Ground-state bootstrap of two coupled Kerr oscillators with three-photon driving

Bosonic modes a and b have, with no cut-off on the number of quanta,
  H = a†²a² + 2a†a − 0.5(a†³ + a³) + b†²b² + 2b†b − 0.5(b†³ + b³) + 0.5(a†²b² + b†²a²).
Bound its lowest eigenvalue E₀ on both sides.

Bounds, including derived ones, are rounded outwards (lower ones down, upper ones up). Widths and growth factors come from the printed numbers, and keep two significant digits.

H conserves a†a + b†b modulo 3. Means are taken in a ground state, averaged over all phase rotations that fix H, (a, b) → (b, a) and complex conjugation, so they are real. The equations of motion are
  [a, H] = 2a†a² + a†b² − 1.5a†² + 2a
  [b, H] = b†a² + 2b†b² − 1.5b†² + 2b
Stationarity, ⟨[O, H]⟩ = 0, gives
  O = a³: 6⟨a†a⁴⟩ + 3⟨a†a²b²⟩ − 4.5⟨a†²a²⟩ + 12⟨a³⟩ + 3⟨ab²⟩ − 9⟨a†a⟩ − 3 = 0
  O = b³: 3⟨b†a²b²⟩ + 6⟨b†b⁴⟩ − 4.5⟨b†²b²⟩ + 3⟨a²b⟩ + 12⟨b³⟩ − 9⟨b†b⟩ − 3 = 0
No operator lowers the ground energy, so ⟨O†[H, O]⟩ ≥ 0:
  O = a: −2⟨a†²a²⟩ − ⟨b†²a²⟩ + 1.5⟨a³⟩ − 2⟨a†a⟩ ≥ 0
  O = a†: 2⟨a†²a²⟩ + ⟨b†²a²⟩ − 1.5⟨a³⟩ + 6⟨a†a⟩ + 2 ≥ 0
  O = a†a: −2⟨b†²a²⟩ + 4.5⟨a³⟩ ≥ 0
  O = a†b: −⟨a†b†²a³⟩ + 2⟨a†²b†a²b⟩ + ⟨b†³a²b⟩ − 2⟨a†b†²ab²⟩ − 1.5⟨b†a³b⟩ + 1.5⟨a†ab³⟩ − ⟨b†²a²⟩ + 4⟨a†b†ab⟩ − 2⟨b†²b²⟩ + 1.5⟨b³⟩ ≥ 0

For a short certificate, H equals −0.2962 + Σ v†Gv, where the positive pivots of G's Gaussian elimination show that it is a sum of squares:
  v = (b², a², b†, a†), G = [0.9616, 0.5207, −0.25, −0.0735; 0.5207, 0.9616, −0.0735, −0.25; −0.25, −0.0735, 0.0713, 0; −0.0735, −0.25, 0, 0.0713], pivots ≈ 0.96, 0.68, 6.7×10⁻⁴, 6.7×10⁻⁴
    v†Gv = 0.9616a†²a² + 0.5207(a†²b² + b†²a²) + 0.9616b†²b² − 0.25(a†³ + a³) − 0.0735(a†²b† + a²b) − 0.0735(a†b†² + ab²) − 0.25(b†³ + b³) + 0.0713a†a + 0.0713b†b + 0.1426
  v = (b†², a†², b, a), G = [0.0384, −0.0207, −0.25, 0.0735; −0.0207, 0.0384, 0.0735, −0.25; −0.25, 0.0735, 1.7751, 0; 0.0735, −0.25, 0, 1.7751], pivots ≈ 0.038, 0.027, 0.0097, 0.0067
    v†Gv = 0.0384a†²a² − 0.0207(a†²b² + b†²a²) + 0.0384b†²b² − 0.25(a†³ + a³) + 0.0735(a†²b† + a²b) + 0.0735(a†b†² + ab²) − 0.25(b†³ + b³) + 1.9287a†a + 1.9287b†b + 0.1536
So E₀ ≥ −0.2962.

By themselves, squares O†O with O above degree 2 add nothing, since their leading terms can't cancel. They count in the rows that impose both ⟨O†O⟩ ≥ 0 and ⟨O†[H, O]⟩ ≥ 0. The table has the least and greatest ⟨H⟩ that the constraints allow, for all O up to a degree, from exactly checked semidefinite duals. The width between them is relative to 0.275, the best upper bound's gain over the best coherent state, whose energy is about 0.

constraints | free moments | lower | upper | width | seconds
squares only | 8 | −0.2810 | none | — | 0.05
both, degree 2 | 14 | −0.2810 | −0.070 | 0.77 | 0.1
both, degree 3 | 33 | −0.2778 | −0.209 | 0.25 | 0.3
both, degree 4 | 59 | −0.274687 | −0.274613 | 2.7×10⁻⁴ | 1
both, degree 5 | 87 | −0.274676544 | −0.27467641 | 4.9×10⁻⁷ | 5

A trial state with 30 oscillator states a mode gives E₀ ≤ −0.274676539. With constraints left out at degree 4, each bound's distance from the opposite end of the best interval, [−0.274676544, −0.274676539], grows by the factor in brackets:

restriction | lower | upper
O above degree 2 only annihilates | −0.2803 (×540) | −0.199 (×1200)
O above degree 2 has at most one creation operator | −0.27538 (×67) | −0.2703 (×69)
no O above degree 2 mixes modes | −0.27499 (×30) | −0.2684 (×99)
⟨O†[H, O]⟩ ≥ 0 only to degree 3, stationarity kept | −0.274704 (×2.6) | −0.2724 (×36)
⟨O†O⟩ only to degree 3 | −0.27555 (×83) | −0.2722 (×39)

With ⟨H⟩ at most the trial state's energy, the constraints bound other means, beside uncertified values.

mean of | certified at degree 4 | an optimum with squares only
a†a | [0.04149, 0.04150] | 0.045
a†²a² | [0.08499, 0.08501] | 0.093
a†b + b†a | [−0.01953, −0.01949] | −0.023
a†b†ab | [0.006011, 0.006039] | 0.14

The vacuum gives E₀ ≤ 0. On the Fock states |0, 0⟩, |0, 3⟩, |1, 2⟩, |2, 1⟩, |3, 0⟩,
  H = [0, −0.5√6, 0, 0, −0.5√6; −0.5√6, 12, 0, √3, 0; 0, 0, 8, 0, √3; 0, √3, 0, 8, 0; −0.5√6, 0, √3, 0, 12],
and the vector (1, 0.1, −0.02, −0.02, 0.1) gives E₀ ≤ −0.252. The ratio ⟨a†²a²⟩/⟨a†a⟩² is in [49.348, 49.384], so the quanta are bunched. The covariance of a†a and b†b is positive, in [0.004288, 0.004318].